Lehmann's bounds on two ¹Ag levels of Li₂H₂⁶⁺ (75° rhombus, R = 1.25 bohr)

Two electrons move in the continuum around fixed nuclei: Li(1), H(1), Li(2) and H(2) go round a rhombus of side R, whose angle at Li(1) is 75°, where R = 1.25. In atomic units Ĥ = h₁ + h₂ + 1/r₁₂, with h = −∇²/2 − 3/r_Li(1) − 1/r_H(1) − 3/r_Li(2) − 1/r_H(2). Energies omit the nuclear repulsion, 4·3/1.25 + 1/1.5219 + 9/1.9834 ≈ 14.795. The point group is D2h, with Li(1) at (0.99, 0, 0), H(1) at (0, 0.76, 0), Li(2) at (−0.99, 0, 0) and H(2) at (0, −0.76, 0). In the sector ¹Ag (totally symmetric), the levels are E₀ ≤ E₁ ≤ …, with each multiplet counted once. Enclose the lowest few together.

Energy bounds are rounded outwards (lower ones and ρ down, upper ones up), and certified gaps are rounded up. The height above E₀ and its percentage come from the printed bounds.

The states of h below −2.05 are counted by the eigenvalues above 1 of its Birman–Schwinger kernel. Expanding that in 1540 Sturmians, with a bound on the rest, shows that eigenvalue number 18 is at most 0.969, so there are only 17: 5×ag + 3×b₃u + 3×b₂u + 3×b₁u + b₁g + b₂g + b₃g. Gaussian orbitals |i⟩ approximate those, and 3×ag + b₁g + b₂g + 2×b₃u + b₃g + 2×b₁u + b₂u more allow for correlation. Bounds on their residuals prove h ≥ Σ eᵢ|i⟩⟨i| − 2.05(1 − P), where P projects on all 28. These are the main ones used below, with their radius about the centre of charge, their mean inverse distance from each kind of centre (which shows where they sit) and their e:

orbital | √⟨r²⟩ | ⟨1/r_Li(1)⟩ | ⟨1/r_H(1)⟩ | e
1ag | 1.03 | 1.64 | 0.91 | −7.871
1b₃u | 1.10 | 1.81 | 0.81 | −7.533
2ag | 1.08 | 1.13 | 1.13 | −4.912
3ag | 1.9 | 0.66 | 0.64 | −3.388
2b₃u | 2.2 | 0.68 | 0.51 | −3.029
4ag | 1.8 | 0.57 | 0.69 | −2.792
5ag | 2.5 | 0.56 | 0.50 | −2.345

Without repulsion a configuration has its bare energy, the sum of its e. A state with an electron outside P is only known to lie above −7.871 − 2.05 = −9.921, a ceiling on every bound from these orbitals. Bazley's projection restores part of the repulsion: by Cauchy–Schwarz, 1/r₁₂ is at least the operator that is (Q r₁₂ Q)⁻¹ on a set Q of configurations and 0 elsewhere, so that replacement lowers every level.

Alone in Q, a configuration is lifted by 1/⟨r₁₂⟩, which is less than its true ⟨1/r₁₂⟩, while the others stay at their bare energies. The lowest few are:

sector | configuration | bare | ⟨r₁₂⟩ | bare + 1/⟨r₁₂⟩ | ⟨1/r₁₂⟩
¹Ag | (1ag)² | −7.871 − 7.871 = −15.742 | 1.292 | −14.97 | 1.16
¹Ag | (1b₃u)² | −7.533 − 7.533 = −15.066 | 1.356 | −14.33 | 1.25
¹Ag | 1ag 2ag | −7.871 − 4.912 = −12.783 | 1.316 | −12.02 | 1.13
¹Ag | 1ag 3ag | −7.871 − 3.388 = −11.259 | 1.983 | −10.75 | 0.678
¹Ag | 1ag 4ag | −7.871 − 2.792 = −10.663 | 1.978 | −10.16 | 0.597
¹Ag | 1b₃u 2b₃u | −7.533 − 3.029 = −10.562 | 2.200 | −10.11 | 0.662
¹Ag | 1ag 5ag | −7.871 − 2.345 = −10.216 | 2.487 | −9.81 | 0.537

That projection supplies a ρ ≤ Eₙ. Take the lowest n Ritz functions ψ of K correlated Gaussians, with upper bounds λ and residuals r = (Ĥ − λ)ψ. If their matrix of (Ĥ − x)(Ĥ − ρ) has k negative eigenvalues, then at least k levels lie between x and ρ, so Eₙ₋ₖ > x. That is Lehmann's bound. Even with half its kinetic energy, h is certified to stay above −14.1. So with T the electrons' kinetic energy and any s > 0, Ĥ + c ≥ (T + s)/2 for c = 28.2 + s/2. Dividing the product by Ĥ + c gives a weighted bound, in which (ρ + c)μ takes the place of ‖r‖² when x is near λ, for a certified μ ≥ 2⟨r|(T + s)⁻¹|r⟩. For comparison, "one by one" estimates the gap from applying that to single functions from the top down, each taking as its ρ the better of the result for the level above and Bazley's bound on it.

¹Ag has 8·9/2 (ag⊗ag) + 5·6/2 (b₃u⊗b₃u) + 4·5/2 (b₂u⊗b₂u) + 5·6/2 (b₁u⊗b₁u) + 2·3/2 (b₁g⊗b₁g) + 2·3/2 (b₂g⊗b₂g) + 2·3/2 (b₃g⊗b₃g) = 85 configurations. With Q made from the lowest orbitals:

orbitals | size of Q | E₀ ≥ | E₁ ≥ | E₂ ≥
1 | 1 | −15.066 | −14.969 | −12.783
2 | 2 | −14.986 | −13.962 | −12.783
3 | 4 | −14.982 | −13.905 | −11.919
4 | 5 | −14.979 | −13.903 | −11.911
6 | 9 | −14.968 | −13.896 | −11.904
9 | 13 | −14.967 | −13.873 | −11.904
13 | 23 | −14.966 | −13.869 | −11.873
17 | 36 | −14.965 | −13.859 | −11.855
22 | 52 | −14.956 | −13.824 | −11.847
28 | 85 | −14.952 | −13.766 | −11.776

Take n = 2, ρ = −11.776, s = 5 and c = 30.7. In brackets is each Ritz value's gap to its weighted lower bound, with both rounded outwards:

K | λ₀ | λ₁ | seconds
8 | −14.882 (0.674) | −13.571 (1.348) | 0.5
16 | −14.925 (0.127) | −13.623 (0.287) | 1.1
32 | −14.933 (0.024) | −13.635 (0.049) | 2.5
64 | −14.9344 (0.0028) | −13.6368 (0.0059) | 8.4
128 | −14.93463 (0.00027) | −13.63702 (0.00060) | 32
256 | −14.934653 (0.000029) | −13.637040 (0.000076) | 140

At K = 256, the certified gaps compare with the estimates from the matrix's diagonal alone:

level | ‖r‖²/(ρ − λ) | unweighted gap | μ(ρ + c)/(ρ − λ) | weighted gap | one by one
E₀ | 0.461/3.158653 ≈ 0.15 | 0.15 | 4.74×10⁻⁶·18.924/3.158653 ≈ 2.8×10⁻⁵ | 0.000029 | 6.2×10⁻⁵
E₁ | 0.404/1.861040 ≈ 0.22 | 0.22 | 7.34×10⁻⁶·18.924/1.861040 ≈ 7.5×10⁻⁵ | 0.000076 | 7.5×10⁻⁵

level | leading configurations (uncertified) | best enclosure | height above E₀
E₀ | (1ag)² 76%, (1b₃u)² 23% | [−14.934682, −14.934653] | —
E₁ | (1b₃u)² 72%, (1ag)² 22% | [−13.637116, −13.637040] | [1.297537, 1.297642] (±0.0040%)